A spin glass with local fields on the square lattice, repeating every 16 sites

The infinite square lattice consists of the integer points (x, y), with metric R² = x² + y². Spins σ = ±1 have H = −Σ J σσ′ − Σ η σ, with bonds on the pairs at R² = 1. The couplings have periods (4,0) and (0,4). Counting x from 0 along each row, the rows y = 0 to 3 of a cell are abcd, efgh, ijkl, mnop. Two letters name a bond, which may cross into the next cell. Unless listed, J = 1 and η = 0.

Sample 1: J = −1 on ae, bn, cd; η = −1 on a, o; η = 2 on e, j, k.
Sample 2: J = −1 on ad, bf; η = −1 on c; η = 1 on e; η = −2 on k, n; η = 2 on b, o.
Sample 3: J = −1 on dp, kl, ko, lp, mp, no; η = −1 on f, p; η = 1 on d; η = −2 on g, h, j, l, o; η = 2 on k, n.
Sample 4: J = −1 on am, ij, lp; η = −1 on a; η = 1 on p; η = −2 on h, j; η = 2 on f.

Bound each sample's ground-state energy per cell, E₀, over all configurations of the infinite lattice.

Per cell, E = −S + 2W, where S is the sum of the strengths |J| and |η|, and W is that sum over the broken (positive) terms. A loop with a negative product of J, or a path [a…b] with a negative product of J and its two end fields, must break one of these terms. If such loops and paths are weighted so that those through each term add to at most its strength, their total weight is at most W. Those tried here repeat no letter, paths have at most 6 terms, and loops must close in the infinite lattice.

Sample 1 has S = 40. Its shortest candidate has 3 terms ([ko]), and the best weights give W ≥ 1. Breaking ko in every cell would pay for it, but gives abfe no break. Allowing up to 4, 5 terms (9, 20 candidates) gives 4, 5.
The certificate puts weight 1 on [ko], abfe, bcon, cdhg, [amij]. So E₀ ≥ −40 + 2·5 = −30.
Setting σ = +1 on the whole cell breaks ae, bn, cd, a, o (a single letter is a field), so W = 5 and E₀ = −30. The shortest loops and paths proved 20% of W. A ground state can break terms with spare strength only at zero density, and here these are ad, dp, eh, ei, fg, fj, gk, hl, il, jk, jn, kl, lp, mn, mp, op, e, j, k.

Sample 2 has S = 42. Its shortest candidates have 3 terms ([bc], [bn], [co], [ko], [no]), and the best weights give W ≥ 4. Breaking bn, ko, no, c in every cell would pay for these, but gives abfe no break. Allowing up to 4, 5 terms (10, 41 candidates) gives 6, 7.
The certificate puts weight 1 on [bn], [bc], [ko], [no], abfe, adpm, [ehlk]. So E₀ ≥ −42 + 2·7 = −28.
Setting σ = +1 on the whole cell breaks ad, bf, c, k, n, so W = 7 and E₀ = −28. The shortest loops and paths proved 57% of W. Strength is spare on cd, cg, co, dh, ei, fg, fj, gh, gk, ij, il, im, jk, jn, lp, mn, op.

Sample 3 has S = 49. Its shortest candidates have 3 terms ([dh], [gk], [jk], [jn], [lp]), and the best weights give W ≥ 5. Breaking dh, gk, jk, jn, lp in every cell would pay for these, but gives bcon no break. Allowing up to 4, 5 terms (28, 88 candidates) gives 7, 8.
The certificate puts weight 1 on [dh], [gk], [jk], [lp], cdpo, [fbn], [jno], [limn]. So E₀ ≥ −49 + 2·8 = −33.
Setting σ = +1 only on k, p breaks gk, jk, no, op, d, n, p, so W = 8 and E₀ = −33. The shortest loops and paths proved 63% of W. Strength is spare on ab, ad, ae, am, bc, cg, ef, eh, ei, fg, fj, gh, hl, ij, kl, ko, mp, g, h, o.

Sample 4 has S = 40. Its shortest candidate has 3 terms ([fj]), and the best weights give W ≥ 1. Breaking fj in every cell would pay for it, but gives abnm no break. Allowing up to 4, 5 terms (13, 23 candidates) gives 17/3, 6.
The certificate puts weight 1 on [fj], abnm, klpo, [fgh], [hdp], [aeij]. So E₀ ≥ −40 + 2·6 = −28.
Setting σ = −1 on the whole cell breaks am, ij, lp, f, p, so W = 6 and E₀ = −28. The shortest loops and paths proved 17% of W. Strength is spare on ad, bc, bf, cd, cg, co, ef, eh, gk, hl, il, im, jk, jn, mp, no.

All this took 0.1 s, with the cell's loops and paths already listed.